A spin-8 Bose gas with collision energies 0, 7, 4, 1, 7, 5, 2, 2, 2: bounds for all particle numbers

N bosons of spin f = 8 share one spatial mode, so each has 17 states. With n_F the number of pairs of total spin F = 0, 2, 4, 6, 8, 10, 12, 14, 16,
H = 7 n₂ + 4 n₄ + n₆ + 7 n₈ + 5 n₁₀ + 2 n₁₂ + 2 n₁₄ + 2 n₁₆.
Bound the ground-state energy E_N for every N, and the energy per pair e = lim 2E_N/N².

Bounds are rounded outwards (lower ones down, upper ones up), and the certificate's constant and x_F terms down. Gaps and percentages come from the printed numbers.

The energy per pair is linear in the fractions x_F of pairs with each F, and any condensate bounds it from above. In one Zeeman state the x_F are squared Clebsch–Gordan coefficients, and the energies are about 2 for |8⟩, 2 for |7⟩, 2 for |6⟩, 2.829 for |5⟩, 3.569 for |4⟩, 2.764 for |3⟩, 2.994 for |2⟩, 3.378 for |1⟩ and 3.044 for |0⟩. The lowest has x = (0, 0, 0, 0, 0, 0, 91/261, 70/279, 360/899). Among all superpositions of two Zeeman states, the following have the two lowest interior minima. The state √p |5⟩ + √(1 − p) |1⟩ has at most (976/345) p² + 3.3778 (1 − p)² + 4.1764 p(1 − p), which is at most 2.559 at p = 0.635. The state √p |5⟩ + √(1 − p) |4⟩ has (976/345) p² + (4679/1311) (1 − p)² + (298/69) p(1 − p), which is 10639/4071 ≤ 2.614 at p = 40/59. A search over all 17 amplitudes finds nothing below the best of these, so e ≤ 2.000, with x ≈ (0, 0, 0, 0, 0, 0, 0, 0, 1.000).

For k = 1, …, 16, the rank-k multipole's square, N + 2 Σ R_k(F) n_F with the 6j symbol R_k(F) = 17{8 8 F; 8 8 k}, isn't negative. So G_k = Σ R_k(F) x_F ≥ −1/(N − 1), which tends to 0. Minimizing over the x_F under such conditions bounds e from below. Start from e ≥ 0 at x₀ = 1, and each time impose the violated one that gains most. Only the closest runners-up are named, and bounds come from the unrounded minima.
1. G₁₃ ≈ −x₀ + 0.3969 x₂ − 0.095 x₄ − 0.202 x₆ + 0.354 x₈ + 0.202 x₁₀ + 0.0282 x₁₂ + 0.001 x₁₄ + 5×10⁻⁶ x₁₆ is −1 there. Imposing G₁₃ ≥ 0 gives e ≥ 1.877, at x₆ ≈ 0.123 and x₁₂ ≈ 0.877. In its place, G₉ (which was −1.0) would give 1.433, G₇ (which was −1.0) would give 1.346 and G₁ (which was −1.0) would give 1.058.
2. G₇ = (−511290 x₀ − 27807 x₂ + 214705 x₄ − 106035 x₆ − 79875 x₈ + 162565 x₁₀ − 159159 x₁₂ + 200265 x₁₄ + 16900 x₁₆)/511290 is −0.299 there. Imposing G₇ ≥ 0 gives e ≥ 1.928, at x₆ ≈ 0.072, x₁₂ ≈ 0.496 and x₁₄ ≈ 0.432. In its place, G₂ (which was −0.40) would give 1.922, G₆ (which was −0.20) would give 1.920 and G₃ (which was −0.10) would give 1.898.
3. G₃ = (−1596 x₀ − 1211 x₂ − 469 x₄ + 301 x₆ + 714 x₈ + 505 x₁₀ − 231 x₁₂ − 735 x₁₄ + 784 x₁₆)/1596 is −0.257 there. Imposing G₃ ≥ 0 gives e ≥ 1.950, at x₆ ≈ 0.049, x₁₂ ≈ 0.344, x₁₄ ≈ 0.271 and x₁₆ ≈ 0.336. In its place, G₂ (which was −0.31) would give 1.948.
All 16 now hold. As Σ x_F = 1,
7 x₂ + 4 x₄ + x₆ + 7 x₈ + 5 x₁₀ + 2 x₁₂ + 2 x₁₄ + 2 x₁₆ ≥ 1.9496 + 4.56 G₁₃ + 0.215 G₇ + 0.0861 G₃ + 2.9115 x₀ + 3.3174 x₂ + 2.4187 x₄ + 3.4312 x₈ + 2.0335 x₁₀,
so for every N, 1.9496 N(N − 1) − 4.8611 N ≤ 2E_N ≤ 2 N(N − 1). This certificate is rounded. The unrounded one, which isn't printed, proves the stronger 1.950.

Unrounded, the best condensate has, for k ≤ 8, G₁ ≈ 0.89, G₂ ≈ 0.70, G₃ ≈ 0.49, G₄ ≈ 0.30, G₅ ≈ 0.17, G₆ ≈ 0.079, G₇ ≈ 0.033, G₈ ≈ 0.012. Its excess of 0.0504 over 1.9496 comes from the certificate's terms (multiplier times value in the unrounded state), led by 0.0861·0.491 for G₃ (84%) and 0.215·0.0331 for G₇ (14%). The other 2% is rounding.

Any q of the bosons have at least the q-particle ground energy, so that energy per pair also bounds e. It can be taken for the plain H, or after subtracting the best multiples of the G_k.
q | levels | e ≥, plain | e ≥, with G_k | gap | time
2 | 9 | 0.000 | 1.950 | 4.3% | 3 ms
3 | 41 | 1.757 | 1.962 | 3.3% | 0.1 s
4 | 177 | 1.927 | 1.974 | 2.3% | 0.4 s
Gaps are shares of 482/153 − 2.000, the gain over the mean pair energy. So 1.974 ≤ e ≤ 2.000, with the lower bound from the row q = 4, whose own certificate isn't printed.

At finite N, the bounds on E_N are:
N | ≥ (same certificate) | ≥ (linear program at this N) | ≤ (diagonalization) | ≤ (condensate)
4 | 1.9 | 6.3 | 11.6 | 12.0
5 | 7.3 | 11.8 | 19.9 | 20.0
6 | 14.6 | 18.9 | 30.0 | 30.0
8 | 35.1 | 37.9 | 56.0 | 56.0